The ¹L terms of h¹² with contact repulsion: a test of Hund's first rule by pair counting

Twelve spin-½ fermions occupy the 22 states of one l = 5 shell, without spin–orbit coupling. With n_λ the number of pairs of orbital angular momentum λ,
H = 100 n₀ + 26 n₂ + 15 n₄ + 12 n₆ + 12 n₈ + 18 n₁₀,
scaled and rounded from a contact repulsion. Bound E, the lowest of the 226 ¹L terms, and compare it with the term that Hund's rules pick.

Bounds are rounded outwards (lower ones down, upper ones up), and the distance to Hund's term up. Gaps and percentages come from the printed numbers.

Hund's term ¹¹H occurs once and contains the determinant with m = 5, …, −5 up and m = 5 down. That has n₀ = 1/11, n₁ = 36/11, n₂ = 5/11, n₃ = 84/11, n₄ = 9/11, n₅ = 12, n₆ = 13/11, n₇ = 180/11, n₈ = 17/11, n₉ = 228/11 and n₁₀ = 21/11, so E(¹¹H) ≈ 100.27.

Minimizing ⟨H⟩ over mean n_λ ≥ 0, under conditions that every state obeys, bounds E from below. Of the 66 pairs, spin 0 makes Y = n₁ + n₃ + n₅ + n₇ + n₉ = S(S + 1)/2 + 3·12·10/8 = 45 triplets. L = 8 fixes X = 2 n₁ + 6 n₂ + 12 n₃ + 20 n₄ + 30 n₅ + 42 n₆ + 56 n₇ + 72 n₈ + 90 n₉ + 110 n₁₀ at 72 + 12·10·30 = 3672. So E ≥ 252.0, at n₆ = 12, n₇ = 45 and n₈ = 9. The squares of the charge and spin multipoles of rank k ≤ 10 can't be negative: G_k = 12 + 2 Σ R_k n_λ ≥ 0 and G′_k = 36 + 2 (Σ_(λ odd) − 3 Σ_(λ even)) R_k n_λ ≥ 0, with the 6j symbol R_k = 11(−1)^λ{5 5 λ; 5 5 k}. The ten holes form pairs too. In a channel of w = 2λ + 1 (singlet) or 3(2λ + 1) (triplet) states, reordering the operators counts h_λ = n_λ + w(1 − 2·12/22) ≥ 0 of them, so n₀ ≥ 1/11, n₁ ≥ 9/11, n₂ ≥ 5/11, n₃ ≥ 21/11, n₄ ≥ 9/11, n₅ ≥ 3, n₆ ≥ 13/11, n₇ ≥ 45/11, n₈ ≥ 17/11, n₉ ≥ 57/11 and n₁₀ ≥ 21/11. With v particles unpaired (the seniority), the quasi-spin Casimir gives n₀ = (12 − v)(12 − v)/44. The levels divide into 1 with v = 2, 7 with v = 4, 35 with v = 6, 89 with v = 8 and 94 with v = 10, so n₀ ≤ 25/11.

Each step imposes the violated condition that raises the bound most. Only the closest runners-up are named, and bounds come from the unrounded minima.
1. Imposing n₁₀ ≥ 21/11 gives E ≥ 263.4, at n₆ = 793/55, n₇ = 45, n₈ = 257/55 and n₁₀ = 21/11. In its place, n₀ ≥ 1/11 would give 260.0, n₂ ≥ 5/11 would give 258.3 and n₄ ≥ 9/11 would give 254.4.
2. Imposing n₀ ≥ 1/11 gives E ≥ 271.4, at n₀ = 1/11, n₆ = 71/5, n₇ = 45, n₈ = 24/5 and n₁₀ = 21/11. In its place, n₂ ≥ 5/11 would give 269.8, n₄ ≥ 9/11 would give 265.9 and n₁ ≥ 9/11 would give no gain.
3. Imposing n₂ ≥ 5/11 gives E ≥ 277.8, at n₀ = 1/11, n₂ = 5/11, n₆ = 66/5, n₇ = 45, n₈ = 294/55 and n₁₀ = 21/11. In its place, n₄ ≥ 9/11 would give 273.9.
4. Imposing n₄ ≥ 9/11 gives E ≥ 280.2, at n₀ = 1/11, n₂ = 5/11, n₄ = 9/11, n₆ = 648/55, n₇ = 45, n₈ = 327/55 and n₁₀ = 21/11. In its place, n₁ ≥ 9/11 would give no gain.
5. Imposing n₁ ≥ 9/11 gains nothing, but moves the minimum to n₀ = 1/11, n₁ = 9/11, n₂ = 5/11, n₄ = 9/11, n₆ = 567/55, n₇ = 486/11, n₈ = 408/55 and n₁₀ = 21/11.
6. Imposing n₃ ≥ 21/11 gains nothing, but moves the minimum to n₀ = 1/11, n₁ = 9/11, n₂ = 5/11, n₃ = 21/11, n₄ = 9/11, n₆ = 413/55, n₇ = 465/11, n₈ = 562/55 and n₁₀ = 21/11.
7. Imposing n₅ ≥ 3 gains nothing, but moves the minimum to n₀ = 1/11, n₁ = 9/11, n₂ = 5/11, n₃ = 21/11, n₄ = 9/11, n₅ = 3, n₆ = 54/11, n₇ = 432/11, n₈ = 141/11 and n₁₀ = 21/11.
8. Imposing n₉ ≥ 57/11 gains nothing, but moves the minimum to n₀ = 1/11, n₁ = 9/11, n₂ = 5/11, n₃ = 21/11, n₄ = 9/11, n₅ = 3, n₆ = 593/55, n₇ = 375/11, n₈ = 382/55, n₉ = 57/11 and n₁₀ = 21/11.
9. G₂ = 12 + (390 n₀ + 351 n₁ + 277 n₂ + 176 n₃ + 60 n₄ − 55 n₅ − 149 n₆ − 198 n₇ − 174 n₈ − 45 n₉ + 225 n₁₀)/195 is −32.6 there. Imposing G₂ ≥ 0 gains nothing, but moves the minimum to n₀ = 1/11, n₁ ≈ 7.45, n₂ = 5/11, n₃ = 21/11, n₄ = 9/11, n₅ = 3, n₆ = 195/11, n₇ ≈ 10.81, n₉ ≈ 21.84 and n₁₀ = 21/11.
10. Imposing n₈ ≥ 17/11 gains nothing, but moves the minimum to n₀ = 1/11, n₁ = 256/33, n₂ = 5/11, n₃ = 21/11, n₄ = 9/11, n₅ = 3, n₆ = 178/11, n₇ ≈ 11.37, n₈ = 17/11, n₉ ≈ 20.97 and n₁₀ = 21/11.
11. G₃ = 12 − (2730 n₀ + 2184 n₁ + 1232 n₂ + 129 n₃ − 805 n₄ − 1260 n₅ − 1036 n₆ − 168 n₇ + 924 n₈ + 1260 n₉ − 900 n₁₀)/1365 is −3.4 there. Imposing G₃ ≥ 0 gains nothing, but moves the minimum to n₀ = 1/11, n₁ ≈ 6.75, n₂ = 5/11, n₃ = 21/11, n₄ = 9/11, n₅ ≈ 6.06, n₆ = 178/11, n₇ ≈ 8.57, n₈ = 17/11, n₉ ≈ 21.71 and n₁₀ = 21/11.
12. G₅ = 12 − (156 n₀ + 78 n₁ − 22 n₂ − 72 n₃ − 40 n₄ + 33 n₅ + 59 n₆ − 6 n₇ − 66 n₈ + 45 n₉ − 9 n₁₀)/78 is −17.8 there. Imposing G₅ ≥ 0 gains nothing, but moves the minimum to n₀ = 1/11, n₁ ≈ 4.86, n₂ = 5/11, n₃ = 21/11, n₄ = 9/11, n₅ ≈ 19.50, n₆ ≈ 3.70, n₇ ≈ 0.755, n₈ ≈ 14.03, n₉ ≈ 17.97 and n₁₀ = 21/11.
13. Imposing n₇ ≥ 45/11 gains nothing, but moves the minimum to n₀ = 1/11, n₁ ≈ 4.004, n₂ = 5/11, n₃ ≈ 5.022, n₄ = 9/11, n₅ ≈ 12.890, n₆ ≈ 7.564, n₇ = 45/11, n₈ ≈ 10.163, n₉ ≈ 18.993 and n₁₀ = 21/11.
14. G₄ = 12 + (234 n₀ + 156 n₁ + 36 n₂ − 69 n₃ − 107 n₄ − 60 n₅ + 36 n₆ + 96 n₇ + 36 n₈ − 108 n₉ + 36 n₁₀)/117 is −0.79 there. Imposing G₄ ≥ 0 gains nothing, but moves the minimum to n₀ = 1/11, n₁ ≈ 3.69, n₂ = 5/11, n₃ ≈ 6.14, n₄ = 9/11, n₅ = 683/65, n₆ ≈ 8.96, n₇ ≈ 5.29, n₈ ≈ 8.77, n₉ ≈ 19.36 and n₁₀ = 21/11.
Now all 31 hold. The linear program's multipliers give a certificate, in which no term after the first is negative in this sector. Using Σ n_λ = 66,
H = 3083/11 + 6 h₁₀ + 88 h₀ + 14 h₂ + 3 h₄ − 12 (Y − 45) ≥ 3083/11.

The best ¹L vector in 6,553 determinants, with n_λ ≈ 0.09, 3.04, 0.69, 6.87, 2.45, 8.91, 5.79, 10.37, 7.93, 15.81, 4.04, gives E ≤ 301.4. Its excess of 21.2 over 280.2 comes from the certificate's terms (multiplier times value in the unrounded state), led by 6·2.14 for h₁₀ (61%), 3·1.63 for h₄ (23%) and 14·0.237 for h₂ (16%). The linear program (8 ms) leaves a gap of 11% of 201.2, that vector's distance to ¹¹H. For O cubic in the fermion operators, O†O + OO† ≥ 0 has no three-body part. These T1 and T2 conditions (0.2 s) raise the bound to 293.7 (gap 3.8%).
So 193.4 ≤ E − E(¹¹H) ≤ 201.2, with the lower bound from the run with T1 and T2, whose own certificate isn't printed. The ¹L terms obey Hund's first rule, as the sum rules already show.

Lower and upper bounds on the lowest term of each of these types, measured from ¹¹H:
term | how many | linear program | + T1, T2 | at most
¹G | 175 | 179.9 | 191.8 | 205.5
¹H | 173 | 179.9 | 192.1 | 205.1
¹I | 216 | 179.9 | 192.5 | 201.7
¹K | 202 | 179.9 | 192.9 | 200.2
¹L | 226 | 179.9 | 193.4 | 201.2
¹M | 205 | 179.9 | 194.0 | 204.9
¹N | 216 | 180.5 | 194.6 | 204.9
¹O | 184 | 181.4 | 195.4 | 206.3
¹Q | 187 | 182.4 | 196.3 | 206.8